# Squares built from the electrons' equations of motion: the π electrons of the molecule C=[Si]1C=NC1 with its C3–N bond stretched to 1.50 Å

The molecule C₃H₅NSi (SMILES C=[Si]1C=NC1, with its heavy atoms numbered from the left), with its C3–N bond stretched from 1.28 to 1.50 Å. Bond lengths in Å: C1–Si 1.75. We keep 4 electrons in 4 atom-centred combinations of RHF/6-31G orbitals, and freeze the other 40. They are 1 = p(C1), 2 = p(Si), 3 = p(C3), 4 = p(N). Only the Coulomb integrals (pp|qq) are kept, and the mean field of the others is included in h.

H = Σ h_pq E_pq + ½ Σ (pq|rs) (E_pq E_rs − δ_qr E_ps), where E_pq = a†_p↑ a_q↑ + a†_p↓ a_q↓. It is defined by these rounded integrals, in units of 5 millihartree, with h_pq = h_qp and (pq|rs) = (qp|rs) = (rs|pq). Any others are zero.
h11 = −192, h22 = −188, h33 = −216, h44 = −220, h12 = −20, h13 = 5, h23 = −18, h34 = −23
(11|11) = 116, (11|22) = 51, (11|33) = 30, (11|44) = 25, (22|22) = 77, (22|33) = 48, (22|44) = 38, (33|33) = 117, (33|44) = 63, (44|44) = 140

Proved bounds are rounded outwards, and the gaps between them come from the printed numbers. Means, estimates and other approximate numbers below are rounded one at a time, so a list of them can miss its exact total in the last digit, and one that shows as zero may just be small. The bounds and gains that are used to compare choices come from unrounded coefficients, so a proof with rounded ones can differ from them. Choices that are combined are tuned again together, so their gains do not simply add.

The aim is to bound the lowest energy E of 4 electrons from below, with one pair of squares for each spin orbital. Write a1 = a_1↑, s1↓ = 2 a†_1↓ a_1↓ − 1, z1 = E_11 − 1, T12 = E_12 + E_21 and |A|² = A†A. In these terms,
H = −561 − 28 z1 − 12.5 z2 − 16.5 z3 − 24 z4 − 20 T12 + 5 T13 − 18 T23 − 23 T34 + 58 z1² + 38.5 z2² + 58.5 z3² + 70 z4² + 51 z1 z2 + 30 z1 z3 + 25 z1 z4 + 48 z2 z3 + 38 z2 z4 + 63 z3 z4

## A trial state

For an upper bound use a Gutzwiller state ψ. Start from the determinant with these molecular orbitals, given as unnormalized combinations of orbitals 1 to 4:
two electrons in each of (−1, 3, 11, 20) and (20, 9, 1, −2)
Expand it in occupations of the original orbitals, and multiply each term by g_p for every doubly occupied p, with g = (0.35, 1, 0.9, 0.3).
Summing exactly over its determinants gives, after rounding,
⟨z⟩ ≈ (0.15, −0.11, −0.06, 0.02), with the variances (0.27, 0.30, 0.25, 0.21)
⟨T12⟩ ≈ 1.68, ⟨T13⟩ ≈ −0.07, ⟨T23⟩ ≈ 0.54, ⟨T34⟩ ≈ 1.58
and E ≤ −613.44.

## The squares

The commutator [a_p, H] is a sum of hops h_pq a_q, plus a_p times the potential of the other electrons. Take an operator of that form, with adjustable coefficients:
B_p = (φ_p + Δ_p s_p↓) a_p + Σ f_pq a_q, with φ_p = v_p + Σ Λ_pq z_q, and both sums over q ≠ p.
If B_p were exactly [a_p, H − μN], and removing an electron from p and adding one to it each cost a sharp energy w, measured from the chemical potential μ, then w a_p + B_p and w a_p† − B_p† would both annihilate the ground state. Scaling w and B_p together only changes the weight of their squares, so our w needn't be that energy. So let G_p be (|w a_p + B_p|² + |w a_p† − B_p†|²)/4w, plus the same with the spins exchanged. Its terms with six fermion operators cancel, and expanding gives
G_p = w/2 + ½ Σ f_pq (1 − Λ_pq/2w) T_pq + Δ_p (2 z_p² − 1) + (1 + Δ_p/w) φ_p z_p + (Σ f_pq² + Δ_p² + φ_p²)/2w ≥ 0.
We allow an f_pq only where h_pq isn't zero. Then f_pq + f_qp ≈ 2 h_pq would pay for a whole hop, though it is usually best to pay for only part. Each Δ_p takes 2 Δ_p z_p² out of the repulsion, and the constant is least when w² ≈ Σ f_pq² + Δ_p² + v_p². Whatever hopping is left over can still be bounded by filling levels, and whatever repulsion is left over can be dropped, so long as it stays positive.

## Using only each orbital's own repulsion

Begin with every Λ = 0. For charges that add up to zero, the repulsion is at least about 17.0 Σ z², so equal Δ could be at most about 8.5. Tuning all the coefficients numerically, and keeping the best of five attempts after rounding, gives
w1 = 22.5, B1 = (−4.4 + 14.6 s1↓) a1 − 16.9 a2 + 1.4 a3
w2 = 16.8, B2 = (2.4 + 5.4 s2↓) a2 − 12.6 a1 − 9.5 a3
w3 = 30.6, B3 = (1.3 + 10.7 s3↓) a3 + 2 a1 − 17.3 a2 − 22.8 a4
w4 = 31.2, B4 = (−1.3 + 20.8 s4↓) a4 − 23.2 a3

Expanded and rounded, without the terms that round to zero, these give
G1 ≈ 8.2 − 7.3 z1 − 8.5 T12 + 0.7 T13 + 29.2 z1²
G2 ≈ 11.5 + 3.2 z2 − 6.3 T12 − 4.8 T23 + 10.8 z2²
G3 ≈ 19.9 + 1.8 z3 + T13 − 8.7 T23 − 11.4 T34 + 21.4 z3²
G4 ≈ 10.4 − 2.2 z4 − 11.6 T34 + 41.6 z4²

What the unrounded G leave is
H − Σ G ≈ −611 − 20.7 z1 − 15.7 z2 − 18.3 z3 − 21.8 z4 − 5.3 T12 + 3.3 T13 − 4.6 T23 + 28.8 z1² + 27.7 z2² + 37.1 z3² + 28.4 z4² + 51 z1 z2 + 30 z1 z3 + 25 z1 z4 + 48 z2 z3 + 38 z2 z4 + 63 z3 z4
Exact elimination shows that its quadratic part W(z), before rounding, is nonnegative for charges that add up to zero, so we can drop the square W(z − m), with the tuned centre m = (0.15, −0.16, 0.02, −0.01), which has the same sum as z. With the unrounded coefficients, that leaves a constant of at least −530.82 and a matrix of terms in the E_pq whose eigenvalues, rounded down, are −23.67, −23.51, −23.48 and −9.64. Filling the lowest gives E ≥ −530.82 − 2·23.67 − 2·23.51 = −625.18.

The lower bound is at most 11.74 below the upper bound. Evaluating each nonnegative part in ψ shows where that slack lies.

| part | slack |
| --- | --- |
| G1 | 1.29 |
| G2 | 1.32 |
| G3 | 2.57 |
| G4 | 1.03 |
| the dropped square W(z − m) | 3.44 |
| the one-electron part, above its minimum | 2.08 |
| rounding of the total and of the rows above | 0.01 |

## Adding the other orbitals' charges

The Δ are limited by the patterns of charges on which W nearly vanishes, and it is smallest on about (0.7, −1.0, 1.0, −0.7). These squares make each charge fluctuate, but say nothing about how different charges are correlated, so the bound acts as if they fluctuated together in the cheapest way. A term Λ_pq lets G_p limit the covariance of z_p and z_q, so it should help most where the covariance that the bound assumes is furthest from that in ψ. The table has every pair. The last column is the gain from allowing that pair's two Λ (computed, allowing several squares for each orbital, and not proved).

| pair | covariance that the bound assumes | in ψ | gain |
| --- | --- | --- | --- |
| 1–2 | −0.24 | −0.25 | 1.90 |
| 1–3 | 0.24 | −0.01 | 1.60 |
| 1–4 | −0.17 | −0.01 | 1.14 |
| 2–3 | −0.33 | −0.05 | 1.42 |
| 2–4 | 0.24 | −0.01 | 1.51 |
| 3–4 | −0.23 | −0.20 | 1.95 |

A pair can help with others though not alone, so we start from all those in the table, and leave out each in turn, smallest gain first, if 90% of their combined gain remains. With several squares still allowed, all the pairs in the table would together gain about 3.51, and 1–2, 1–3 and 3–4 alone give 3.51 of that. Tuning again as before, with just one G for each orbital, gives
w1 = 7.1, B1 = (−1.1 + 5.1 s1↓ + 3.2 z2 + 0.9 z3) a1 − 4.1 a2 + 0.7 a3
w2 = 10.6, B2 = (4 − 0.3 s2↓ − 20.6 z1) a2 − 15.6 a1 − 5.6 a3
w3 = 47.3, B3 = (2.1 + 23.1 s3↓ − 5.6 z1 + 18.3 z4) a3 + 5.2 a1 − 25 a2 − 28.1 a4
w4 = 45.7, B4 = (−2.6 + 33.2 s4↓ + 15.4 z3) a4 − 28 a3

Expanded and rounded, without the terms that round to zero, these give
G1 ≈ 1.6 − 1.9 z1 − 0.5 z2 − 0.1 z3 − 1.6 T12 + 0.3 T13 + 10.2 z1² + 0.7 z2² + 0.1 z3² + 5.5 z1 z2 + 1.5 z1 z3 + 0.4 z2 z3
G2 ≈ 19.3 − 7.8 z1 + 3.9 z2 − 15.4 T12 − 2.8 T23 + 20 z1² − 0.6 z2² − 20 z1 z2
G3 ≈ 21.5 − 0.2 z1 + 3.1 z3 + 0.8 z4 + 2.8 T13 − 12.5 T23 − 11.3 T34 + 0.3 z1² + 46.2 z3² + 3.5 z4² − 8.3 z1 z3 − 2.2 z1 z4 + 27.2 z3 z4
G4 ≈ 10.4 − 0.9 z3 − 4.5 z4 − 11.6 T34 + 2.6 z3² + 66.4 z4² + 26.6 z3 z4

What the unrounded G leave is
H − Σ G ≈ −613.7 − 18.1 z1 − 15.9 z2 − 18.6 z3 − 20.3 z4 − 3 T12 + 1.9 T13 − 2.7 T23 + 27.5 z1² + 38.4 z2² + 9.6 z3² + 0.1 z4² + 65.5 z1 z2 + 36.8 z1 z3 + 27.2 z1 z4 + 47.6 z2 z3 + 38 z2 z4 + 9.2 z3 z4
Exact elimination shows that its quadratic part W(z), before rounding, is nonnegative for charges that add up to zero, so we can drop the square W(z − m), with the tuned centre m = (−0.03, −0.21, 0.1, 0.14), which has the same sum as z. With the unrounded coefficients, that leaves a constant of at least −509.17 and a matrix of terms in the E_pq whose eigenvalues, rounded down, are −28.22, −28.17, −28.17 and −20.05. Filling the lowest gives E ≥ −509.17 − 2·28.22 − 2·28.17 = −621.95.

The lower bound is at most 8.51 below the upper bound. Evaluating each nonnegative part in ψ shows where that slack lies.

| part | slack |
| --- | --- |
| G1 | 0.36 |
| G2 | 1.21 |
| G3 | 3.83 |
| G4 | 1.68 |
| the dropped square W(z − m) | 0.22 |
| the one-electron part, above its minimum | 1.19 |
| rounding of the total and of the rows above | 0.02 |

## Result

So −621.95 ≤ E ≤ −613.44 is proved for this Hamiltonian. The window is 8.51 wide (about 43 millihartree). Diagonalizing in floating point gives E ≈ −613.86, which isn't part of the proof.

# The same method for the out-of-plane π electrons of the cation [CH2+]C#CN with its C1–C2–C3 angle at 180°

The cation C₃H₄N⁺ (SMILES [CH2+]C#CN, with its heavy atoms numbered from the left), with its C1–C2–C3 angle set to 180°. Bond lengths in Å: C1–C2 1.31; C2–C3 1.25; C3–N 1.26. We keep 4 electrons in 4 atom-centred combinations of RHF/6-31G orbitals, and freeze the other 24. They are 1 = p(C1), 2 = p(C2), 3 = p(C3), 4 = p(N). Only the Coulomb integrals (pp|qq) are kept, and the mean field of the others is included in h.

H = Σ h_pq E_pq + ½ Σ (pq|rs) (E_pq E_rs − δ_qr E_ps), where E_pq = a†_p↑ a_q↑ + a†_p↓ a_q↓. It is defined by these rounded integrals, in units of 10 millihartree, with h_pq = h_qp and (pq|rs) = (qp|rs) = (rs|pq). Any others are zero.
h11 = −117, h22 = −145, h33 = −152, h44 = −168, h12 = −16, h13 = 3, h14 = −1, h23 = −18, h24 = 4, h34 = −17
(11|11) = 63, (11|22) = 34, (11|33) = 19, (11|44) = 13, (22|22) = 65, (22|33) = 35, (22|44) = 20, (33|33) = 66, (33|44) = 36, (44|44) = 72

The aim is to bound the lowest energy E of 4 electrons from below, with one pair of squares for each spin orbital. Write a1 = a_1↑, s1↓ = 2 a†_1↓ a_1↓ − 1, z1 = E_11 − 1, T12 = E_12 + E_21 and |A|² = A†A. In these terms,
H = −425 − 19.5 z1 − 23.5 z2 − 29 z3 − 63 z4 − 16 T12 + 3 T13 − T14 − 18 T23 + 4 T24 − 17 T34 + 31.5 z1² + 32.5 z2² + 33 z3² + 36 z4² + 34 z1 z2 + 19 z1 z3 + 13 z1 z4 + 35 z2 z3 + 20 z2 z4 + 36 z3 z4

## A trial state

For an upper bound use a Gutzwiller state ψ. Start from the determinant with these molecular orbitals, given as unnormalized combinations of orbitals 1 to 4:
two electrons in each of (−3, −1, 7, 20) and (20, 19, 9, 0)
Expand it in occupations of the original orbitals, and multiply each term by g_p for every doubly occupied p, with g = (0.4, 1, 0.85, 0.55).
Summing exactly over its determinants gives, after rounding,
⟨z⟩ ≈ (−0.25, 0.10, −0.34, 0.49), with the variances (0.30, 0.37, 0.36, 0.30)
⟨T12⟩ ≈ 1.64, ⟨T13⟩ ≈ 0.43, ⟨T14⟩ ≈ −0.51, ⟨T23⟩ ≈ 0.83, ⟨T24⟩ ≈ −0.26, ⟨T34⟩ ≈ 1.55
and E ≤ −480.70.

## Using only each orbital's own repulsion

Begin with every Λ = 0. For charges that add up to zero, the repulsion is at least about 11.4 Σ z², so equal Δ could be at most about 5.7. Tuning all the coefficients numerically, and keeping the best of five attempts after rounding, gives
w1 = 20.7, B1 = (9.3 + 12.7 s1↓) a1 − 14.8 a2 − 3.3 a3 + 4.1 a4
w2 = 1.6, B2 = (0.7 s2↓) a2 − 1.2 a1 − 0.9 a3 + 0.2 a4
w3 = 22.2, B3 = (6.1 + 8.3 s3↓) a3 − 3.5 a1 − 12 a2 − 15.8 a4
w4 = 8.3, B4 = (−5.9 + 4.6 s4↓) a4 + 1.6 a1 + 0.8 a2 − 5.9 a3

Expanded and rounded, without the terms that round to zero, these give
G1 ≈ 9.6 + 15 z1 − 7.4 T12 − 1.7 T13 + 2.1 T14 + 25.4 z1²
G2 ≈ 1 − 0.6 T12 − 0.5 T23 + 0.1 T24 + 1.4 z2²
G3 ≈ 14.3 + 8.4 z3 − 1.8 T13 − 6 T23 − 7.9 T34 + 16.6 z3²
G4 ≈ 5.2 − 9.2 z4 + 0.8 T14 + 0.4 T24 − 3 T34 + 9.2 z4²

What the unrounded G leave is
H − Σ G ≈ −455.1 − 34.5 z1 − 23.5 z2 − 37.4 z3 − 53.8 z4 − 8 T12 + 6.4 T13 − 3.9 T14 − 11.6 T23 + 3.5 T24 − 6.2 T34 + 6.1 z1² + 31.1 z2² + 16.4 z3² + 26.8 z4² + 34 z1 z2 + 19 z1 z3 + 13 z1 z4 + 35 z2 z3 + 20 z2 z4 + 36 z3 z4
Exact elimination shows that its quadratic part W(z), before rounding, is nonnegative for charges that add up to zero, so we can drop the square W(z − m), with the tuned centre m = (−0.13, −0.15, −0.06, 0.34), which has the same sum as z. With the unrounded coefficients, that leaves a constant of at least −310.12 and a matrix of terms in the E_pq whose eigenvalues, rounded down, are −47.32, −42.81, −42.74 and −14.9. Filling the lowest gives E ≥ −310.12 − 2·47.32 − 2·42.81 = −490.38.

The lower bound is at most 9.68 below the upper bound.

| part | slack |
| --- | --- |
| G1 | 1.03 |
| G2 | 0.12 |
| G3 | 1.42 |
| G4 | 0.56 |
| the dropped square W(z − m) | 5.26 |
| the one-electron part, above its minimum | 1.28 |
| rounding of the total and of the rows above | 0.01 |

## Adding the other orbitals' charges

The Δ are limited by the patterns of charges on which W nearly vanishes, and it is smallest on about (0.0, −0.4, 1.0, −0.6). The table has every pair. The last column is the gain from allowing that pair's two Λ (computed, allowing several squares for each orbital, and not proved).

| pair | covariance that the bound assumes | in ψ | gain |
| --- | --- | --- | --- |
| 1–2 | −0.22 | −0.25 | 1.21 |
| 1–3 | 0.22 | −0.02 | 1.86 |
| 1–4 | −0.17 | −0.02 | 1.35 |
| 2–3 | −0.29 | −0.09 | 1.53 |
| 2–4 | 0.22 | −0.02 | 1.89 |
| 3–4 | −0.23 | −0.25 | 1.29 |

A pair can help with others though not alone, so we start from all those in the table, and leave out each in turn, smallest gain first, if 90% of their combined gain remains. With several squares still allowed, all the pairs in the table would together gain about 2.86, and 2–3 and 2–4 alone give 2.64 of that. Tuning again as before, with just one G for each orbital, gives
w1 = 19.9, B1 = (8.6 + 13 s1↓) a1 − 14 a2 − 2.8 a3 + 2.9 a4
w2 = 5.3, B2 = (2.8 + 1.7 s2↓ − 8 z3 − 9.8 z4) a2 − 3.7 a1 − 4.9 a3 + 0.7 a4
w3 = 15.4, B3 = (4.7 + 6.6 s3↓ + 2.2 z2) a3 − 2.1 a1 − 7.5 a2 − 10.8 a4
w4 = 16.5, B4 = (−12.2 + 9.6 s4↓ − 2.2 z2) a4 + 2.4 a1 + 1.3 a2 − 11.6 a3

Expanded and rounded, without the terms that round to zero, these give
G1 ≈ 8.4 + 14.2 z1 − 7 T12 − 1.4 T13 + 1.5 T14 + 26 z1²
G2 ≈ 5.6 + 3.7 z2 − 4.2 z3 − 5.2 z4 − 1.9 T12 − 4.3 T23 + 0.7 T24 + 3.4 z2² + 6 z3² + 9.1 z4² − 10.6 z2 z3 − 12.9 z2 z4 + 14.8 z3 z4
G3 ≈ 9 + 0.7 z2 + 6.7 z3 − 1.1 T13 − 3.5 T23 − 5.4 T34 + 0.2 z2² + 13.2 z3² + 3.1 z2 z3
G4 ≈ 10.3 + 1.6 z2 − 19.3 z4 + 1.2 T14 + 0.7 T24 − 5.8 T34 + 0.1 z2² + 19.2 z4² − 3.5 z2 z4

What the unrounded G leave is
H − Σ G ≈ −458.2 − 33.7 z1 − 29.5 z2 − 31.5 z3 − 38.5 z4 − 7.2 T12 + 5.5 T13 − 3.7 T14 − 10.2 T23 + 2.6 T24 − 5.8 T34 + 5.5 z1² + 28.8 z2² + 13.8 z3² + 7.7 z4² + 34 z1 z2 + 19 z1 z3 + 13 z1 z4 + 42.4 z2 z3 + 36.4 z2 z4 + 21.2 z3 z4
Exact elimination shows that its quadratic part W(z), before rounding, is nonnegative for charges that add up to zero, so we can drop the square W(z − m), with the tuned centre m = (−0.22, −0.29, 0.14, 0.37), which has the same sum as z. With the unrounded coefficients, that leaves a constant of at least −305.9 and a matrix of terms in the E_pq whose eigenvalues, rounded down, are −48.06, −42.82, −42.82 and −18.63. Filling the lowest gives E ≥ −305.9 − 2·48.06 − 2·42.82 = −487.66.

The lower bound is at most 6.96 below the upper bound.

| part | slack |
| --- | --- |
| G1 | 1.31 |
| G2 | 1.92 |
| G3 | 1.02 |
| G4 | 1.43 |
| the dropped square W(z − m) | 0.21 |
| the one-electron part, above its minimum | 1.06 |
| rounding of the total and of the rows above | 0.01 |

## Result

So −487.66 ≤ E ≤ −480.70 is proved for this Hamiltonian. The window is 6.96 wide (about 70 millihartree). Diagonalizing in floating point gives E ≈ −481.01, which isn't part of the proof.